Casimir inequalities for a spin-(½, ½, 1, ½) Heisenberg strip with four sites and one heptagon per cell

Each cell n ∈ ℤ has spins aₙ, bₙ, cₙ and dₙ of lengths ½, ½, 1 and ½ (ħ = 1), and

H = Σₙ [aₙ·bₙ + bₙ·aₙ₊₁ + aₙ·dₙ + cₙ·aₙ₊₁ + dₙ·cₙ₊₁].

Bound the ground-state energy per cell, e, in exact rationals by adding angular momenta.

Bounds and percentage ranges are rounded outwards (lower ends down, upper ends up), but a fraction's decimal after ≈ is rounded to the nearest. The gap and percentages come from the printed bounds.

Averaged over n, let x = ⟨aₙ·bₙ⟩, y = ⟨bₙ·aₙ₊₁⟩, z = ⟨aₙ·dₙ⟩, u = ⟨cₙ·aₙ₊₁⟩ and v = ⟨dₙ·cₙ₊₁⟩, so that e = x + y + z + u + v. A block here is two groups of spins, with one coupling inside each and one between them. The pairs in a group of total length A add up to [A(A + 1) − Σs(s + 1)]/2, and groups of lengths A ≥ B have a scalar product in [−B(A + 1), AB]. A block's lowest level is a linear inequality on the means, and a linear program combines these.

Single bonds give x ≥ −3/4, y ≥ −3/4, z ≥ −3/4, u ≥ −1 and v ≥ −1, so e ≥ −3/4 − 3/4 − 3/4 − 1 − 1 = −17/4 = −4.25.

Blocks of three spins:
- b₁·(a₁ + a₂) ≥ −½×(1 + 1), so x + y ≥ −1 (the last optimum had −3/2).
- a₂·(c₁ + b₂) ≥ −½×(3/2 + 1), so x + u ≥ −5/4 (was −7/4).
- a₂·(b₁ + c₁) ≥ −½×(3/2 + 1), so y + u ≥ −5/4 (was −7/4).
- d₁·(a₁ + c₂) ≥ −½×(3/2 + 1), so z + v ≥ −5/4 (was −7/4).
Then e = (1/2)(x + y) + (1/2)(x + u) + (1/2)(y + u) + (z + v) ≥ −1/2 − 5/8 − 5/8 − 5/4 = −3. An optimal point is x = −1/2, y = −1/2, z = −1/2, u = −3/4, v = −3/4.

Blocks of four spins:
- a₂·(b₁ + c₁ + b₂) ≥ −½×(2 + 1), so x + y + u ≥ −3/2 (was −7/4).
Then e = (x + y + u) + (z + v) ≥ −3/2 − 5/4 = −11/4 = −2.75. An optimal point is x = −1/4, y = −3/4, z = −1/4, u = −1/2, v = −1. Such blocks of five or six gain nothing in x, y, z, u and v alone.

All two-group blocks of up to six among seven consecutive spins (ordered a₁, b₁, c₁, d₁, a₂, …), with 24 unknowns, give e ≥ −2.6682 from 22 inequalities, a separate certificate that is not printed.

From above, take products of blocks in which two groups at full length are coupled to their least total spin. The projection theorem gives the moments, and a bond between blocks has their product. Periods of 1 and 2 cells were searched.
- Single spins, repeated every cell: point a₁, d₁ up and b₁, c₁ down. Then x = −1/4, y = −1/4, z = 1/4, u = −1/2 and v = −1/2, so e ≤ −5/4 = −1.25.
- Pairs, repeated every cell: couple c₂ with d₁ to total spin ½, pointing down, so that ⟨d₁·c₂⟩ = −1, ⟨cᶻ₂⟩ = −2/3 and ⟨dᶻ₁⟩ = 1/6; point a₁ up and b₁ down. Then x = −1/4, y = −1/4, z = 1/12, u = −1/3 and v = −1, so e ≤ −7/4 = −1.75.
- Up to five spins, repeated every cell: couple b₂ + c₂ (spin 3/2) with d₁ + a₃ (spin 1) to total spin ½, pointing up, so that, for example, ⟨d₁·b₂⟩ = −5/12, ⟨d₁·c₂⟩ = −5/6, ⟨bᶻ₂⟩ = 5/18, ⟨cᶻ₂⟩ = 5/9 and ⟨dᶻ₁⟩ = −1/6. Then x = −5/108, y = −5/12, z = 1/36, u = −5/6 and v = −5/6, so e ≤ −227/108 ≈ −2.1019.

Numerically, locally translation-invariant density matrices on 10 spins certify e ≥ −2.509 (1 s for the best cluster tried), and a matrix-product state of bond dimension 32 certifies e ≤ −2.427 (3 s). The gap between the rational bounds −2.6682 (from all two-group blocks) and −227/108 is 0.566, about 23% of |e| ≈ 2.427. By the numerical bounds, the rational lower bound's own error is 28 to 43% of that gap.

The matrix-product state has x = −0.298, y = −0.296, z = −0.139, u = −0.747 and v = −0.948 (uncertified). Its excess over −11/4, which includes its own error, is the sum of each inequality's slack times its multiplier:

inequality | slack | multiplier | product
x + y + u ≥ −3/2 | 0.159 | 1 | 0.159
z + v ≥ −5/4 | 0.163 | 1 | 0.163

These products, from the rounded means, add up to 0.322.